A local energy with a node for a quadratic-plus-quartic potential in three dimensions

(a) A particle in three dimensions has H = −∇² + V with V = 2r⁴ + r²/4 (ħ²/2m = 1). E₀ < E₁ < … are its levels with angular momentum ℓ = 1. Bound the excited level E₁.
(b) As in (a), with V = 2r⁴ + 2r².

Bounds are rounded outwards (lower ones down, upper ones up). Gaps and percentages come from the rounded numbers as printed.

(a) Writing ψ = rYf(r), with Y a spherical harmonic, makes f a radial function in 5 dimensions, with ∇²f = f″ + 4f′/r and weight r⁴.

Let ξ = P exp(−∫W dr) have one node. States that vanish at ξ's node form a subspace of codimension one, on which Barta's argument works on each side, so E₁ ≥ inf U with U = Hξ/ξ = V + div W − W² + (2WP′ − ∇²P)/P and div W = W′ + 4W/r. W is chosen to cancel the pole, and primes mean d/dr.

Take P = r² − 1 and W = 5r/2. Then
  2WP′ − ∇²P = 10r² − 10 = 10(r² − 1)
  V + div W − W² = 2r⁴ − 6r² + 25/2
  U = 2r⁴ − 6r² + 45/2
  U − 18 = 2r⁴ − 6r² + 9/2 = 2(r² − 3/2)² ≥ 0
so E₁ ≥ 18.

Upper bound. The eigenvalues of H on any two-dimensional subspace, its Ritz values, lie above E₀ and E₁ in turn. Take φ = r^(1/4) e^(−3r²/2) and the orthogonal χ = (r² − 11/12)φ. Matrix elements are taken as (g, Hh) = ∫(g′h′ + Vgh). Averaging over the normalized φ², ⟨rⁿ⁺²⟩/⟨rⁿ⟩ = (2n + 11)/12, so ⟨1/r²⟩ = 12/7, ⟨r²⟩ = 11/12, ⟨r⁴⟩ = 55/48, ⟨r⁶⟩ = 1045/576 and ⟨r⁸⟩ = 24035/6912. Then
  (φ, Hφ) = ⟨2r⁴ + 37r²/4 − 3/2 + 1/(16r²)⟩ = 55/24 + 407/48 − 3/2 + 3/28 = 3151/336
  (φ, Hχ) = ⟨2r⁶ + 89r⁴/12 − 767r²/48 + 31/16 − 11/(192r²)⟩ = 1045/288 + 4895/576 − 8437/576 + 31/16 − 11/112 = −229/336
  (χ, Hχ) = ⟨2r⁸ + 67r⁶/12 − 259r⁴/9 + 15313r²/576 − 55/24 + 121/(2304r²)⟩ = 24035/3456 + 70015/6912 − 14245/432 + 168443/6912 − 55/24 + 121/1344 = 8437/1344
  ‖χ‖² = ⟨r⁴ − 11r²/6 + 121/144⟩ = 55/48 − 121/72 + 121/144 = 11/36
The Ritz values solve (E − 3151/336)(E − 2301/112) = 52441/34496, so E₀ ≤ 5027/336 − √((67/12)² + 52441/34496) < 9.25 and E₁ ≤ 5027/336 + √((67/12)² + 52441/34496) < 20.68.

So 18.00 ≤ E₁ ≤ 20.68, a gap of 24% of the spacing E₁ − E₀ (11.4). Numerically (uncertified) E₁ ≈ 20.571. On the same scale the lower bound misses it by 23%, and the upper by 0.96%.

(b) Take P = r² − 4/5 and W = 25r/8. Then
  2WP′ − ∇²P = 25r²/2 − 10 = (25/2)(r² − 4/5)
  V + div W − W² = 2r⁴ − 497r²/64 + 125/8
  U = 2r⁴ − 497r²/64 + 225/8
  U − 513/25 = 2r⁴ − 497r²/64 + 1521/200 = 2(r² − 39/20)² + 11r²/320 ≥ 0
so E₁ ≥ 513/25 = 20.52.

Upper bound. Take φ = e^(−3r²/2) and the orthogonal χ = (r² − 5/6)φ. Averaging over the normalized φ², ⟨rⁿ⁺²⟩/⟨rⁿ⟩ = (n + 5)/6, so ⟨r²⟩ = 5/6, ⟨r⁴⟩ = 35/36, ⟨r⁶⟩ = 35/24 and ⟨r⁸⟩ = 385/144. Then
  (φ, Hφ) = ⟨2r⁴ + 11r²⟩ = 35/18 + 55/6 = 100/9
  (φ, Hχ) = ⟨2r⁶ + 28r⁴/3 − 91r²/6⟩ = 35/12 + 245/27 − 455/36 = −35/54
  (χ, Hχ) = ⟨2r⁸ + 23r⁶/3 − 521r⁴/18 + 779r²/36⟩ = 385/72 + 805/72 − 18235/648 + 3895/216 = 520/81
  ‖χ‖² = ⟨r⁴ − 5r²/3 + 25/36⟩ = 35/36 − 25/18 + 25/36 = 5/18
The Ritz values solve (E − 100/9)(E − 208/9) = 245/162, so E₀ ≤ 154/9 − √(6² + 245/162) < 10.99 and E₁ ≤ 154/9 + √(6² + 245/162) < 23.24.

So 20.52 ≤ E₁ ≤ 23.24, a gap of 22% of the spacing E₁ − E₀ (12.1). Numerically (uncertified) E₁ ≈ 23.083. On the same scale the lower bound misses it by 21%, and the upper by 1.3%.